Effective mass along ∇y from the ground state's density, in an orthorhombic lattice with space group Pbca

In the infinite continuum, H = −∇² + (∇²√ρ)/√ρ has ground state √ρ, where

ρ = 1 + 0.4 C₁ + 0.6 C₂ + 0.3 C₃
C₁ = cos x cos y cos z
C₂ = sin 2y sin z
C₃ = sin 2x sin y

The coordinates are the phases of the reciprocal basis vectors, in which ∇² = ∂x² + 0.75∂y² + 1.25∂z². For small k along ∇y the lowest band is φ|k|². Bound φ = m/m*, which is also a mean-field condensate's superfluid fraction at this density.

Bounds are rounded outwards (lower ones down, upper ones up). Percentages come from the printed numbers.

For periodic u, the state √ρ exp(iκ(y + u)) has energy κ²J, where J = ⟨ρ|∇(y + u)|²⟩ is a mean over the cell. The best u is exact to order κ², so φ = min J/0.75. Subdividing the cell proves 0.14 ≤ ρ ≤ 1.86, so φ ≥ 0.14. By Cauchy–Schwarz, any conserved current also gives a lower bound. A uniform one gives φ ≥ 1/⟨1/ρ⟩ ≥ 0.82, and straight streamlines (Leggett) the mean of each line's harmonic mean, φ ≥ 0.83. At fixed y, ρ averages to 1, so no u(y) improves on φ ≤ 1.

Any u has a residual r = ∇·ρ∇(y + u), and correcting it would lower J by exactly ⟨r (−∇·ρ∇)⁻¹ r⟩. Replacing ρ there by its extremes puts the minimum between J − R/0.14 and J − R/1.86, where R = ⟨r (−∇²)⁻¹ r⟩. These 18 waves are needed, with −∇²f = tf:

wave | t | mean square
f₁ = cos x sin y cos z | 3 | 1/8
f₂ = cos 2y sin z | 4.25 | 1/4
f₃ = sin 2x cos y | 4.75 | 1/4
f₄ = sin x cos z | 2.25 | 1/4
f₅ = sin 2y | 3 | 1/2
f₆ = sin x cos 2y cos z | 5.25 | 1/8
f₇ = sin 2x sin y sin z | 6 | 1/8
f₈ = cos x cos y sin 2z | 6.75 | 1/8
f₉ = cos 2x sin 2y | 7 | 1/4
f₁₀ = sin 2y cos 2z | 8 | 1/4
f₁₁ = sin 3x cos z | 10.25 | 1/4
f₁₂ = sin 2x sin 3y sin z | 12 | 1/8
f₁₃ = cos 2x sin 2y cos 2z | 12 | 1/8
f₁₄ = sin 4y | 12 | 1/2
f₁₅ = cos x cos 3y sin 2z | 12.75 | 1/8
f₁₆ = sin 3x cos 2y cos z | 13.25 | 1/8
f₁₇ = sin 4y cos 2z | 17 | 1/4
f₁₈ = cos 4x sin 2y | 19 | 1/4

∇y·∇C₁ = −0.75 f₁, ∇y·∇C₂ = 1.5 f₂ and ∇y·∇C₃ = 0.75 f₃. So u = 0 has r = −0.3 f₁ + 0.9 f₂ + 0.225 f₃ and R = 0.3²×(1/8)/3 + 0.9²×(1/4)/4.25 + 0.225²×(1/4)/4.75 ≈ 0.05406, giving 0.485 ≤ φ ≤ 0.962, which gains nothing from below. Next vary u in f₁, f₂ and f₃.

−∇·(C₁∇f₁) = (3/16) f₅ + (7/16) f₉ + (1/2) f₁₀ + (3/4) f₁₃
−∇·(C₂∇f₁) = (11/16) f₈ − (23/16) f₁₅
−∇·(C₃∇f₁) = (1/16) f₄ − (7/16) f₆ + (17/16) f₁₁ − (23/16) f₁₆
−∇·(C₁∇f₂) = f₈ + (7/4) f₁₅
−∇·(C₂∇f₂) = (3/2) f₁₄ − (17/8) f₁₇
−∇·(C₃∇f₂) = −(11/8) f₇ + (23/8) f₁₂
−∇·(C₁∇f₃) = (1/2) f₄ + (7/8) f₆ + (3/2) f₁₁ + (15/8) f₁₆
−∇·(C₂∇f₃) = (13/8) f₇ + (25/8) f₁₂
−∇·(C₃∇f₃) = (3/8) f₅ − (19/8) f₁₈

With coefficients c₁, c₂ and c₃, J = 0.75 + 0.075 c₁ − 0.45 c₂ − 0.1125 c₃ + 0.375 c₁² + 1.0625 c₂² + 1.1875 c₃². Near its minimum, u = −0.1 f₁ + 0.21 f₂ + 0.05 f₃ has J ≈ 0.6960 and
r = 0.0075 f₂ − 0.0125 f₃ − 0.008125 f₄ + 0.001875 f₅ − 0.030625 f₆ + 0.037875 f₇ − 0.04275 f₈ + 0.0175 f₉ + 0.02 f₁₀ + 0.001875 f₁₁ − 0.274875 f₁₂ + 0.03 f₁₃ − 0.189 f₁₄ − 0.23325 f₁₅ − 0.080625 f₁₆ + 0.26775 f₁₇ + 0.035625 f₁₈.
Then R ≈ 0.00408 (its largest parts being 36% from f₁₄, 26% from f₁₇ and 19% from f₁₂), so 0.889 ≤ φ ≤ 0.926. The best u has the symmetry of ∇y·∇ρ, and all such waves up to a cutoff give:

symmetrized waves in u | J/0.75 ≤ | φ ≥ | φ ≤ | width/(1 − φ) | time
6 with t ≤ 4.75 | 0.928 | 0.888 | 0.925 | 47% | 1 ms
15 with t ≤ 9 | 0.928 | 0.889 | 0.925 | 45% | 1 ms
33 with t ≤ 15.25 | 0.924 | 0.909 | 0.923 | 18% | 1 ms
75 with t ≤ 27 | 0.9217 | 0.9178 | 0.9214 | 4.5% | 2 ms
165 with t ≤ 45.75 | 0.92098 | 0.92047 | 0.92094 | 0.59% | 4 ms
365 with t ≤ 76.75 | 0.920877 | 0.920823 | 0.920873 | 0.063% | 15 ms
489 with t ≤ 93 | 0.920872 | 0.920839 | 0.920870 | 0.039% | 28 ms

So 1.085929 ≤ m*/m ≤ 1.085967. Second order in ρ − 1 gives 1 − 0.05406/0.75, which is provably too high, by about 8.9% of 1 − φ. Along ∇x, φ lies in [0.9722, 0.9723], so that direction is lighter. Along ∇z, φ lies in [0.9626, 0.9627], so that direction is lighter.

Changing the modulation gives:

ρ | second order | certified φ
1 + 0.2 C₁ + 0.3 C₂ + 0.15 C₃ | 0.9820 | [0.9816, 0.9817]
1 + 0.6 C₂ + 0.3 C₃ | 0.9329 | [0.9271, 0.9272]
1 + 0.4 C₁ + 0.3 C₃ | 0.9914 | [0.9912, 0.9913]
1 + 0.4 C₁ + 0.6 C₂ | 0.9315 | [0.9263, 0.9264]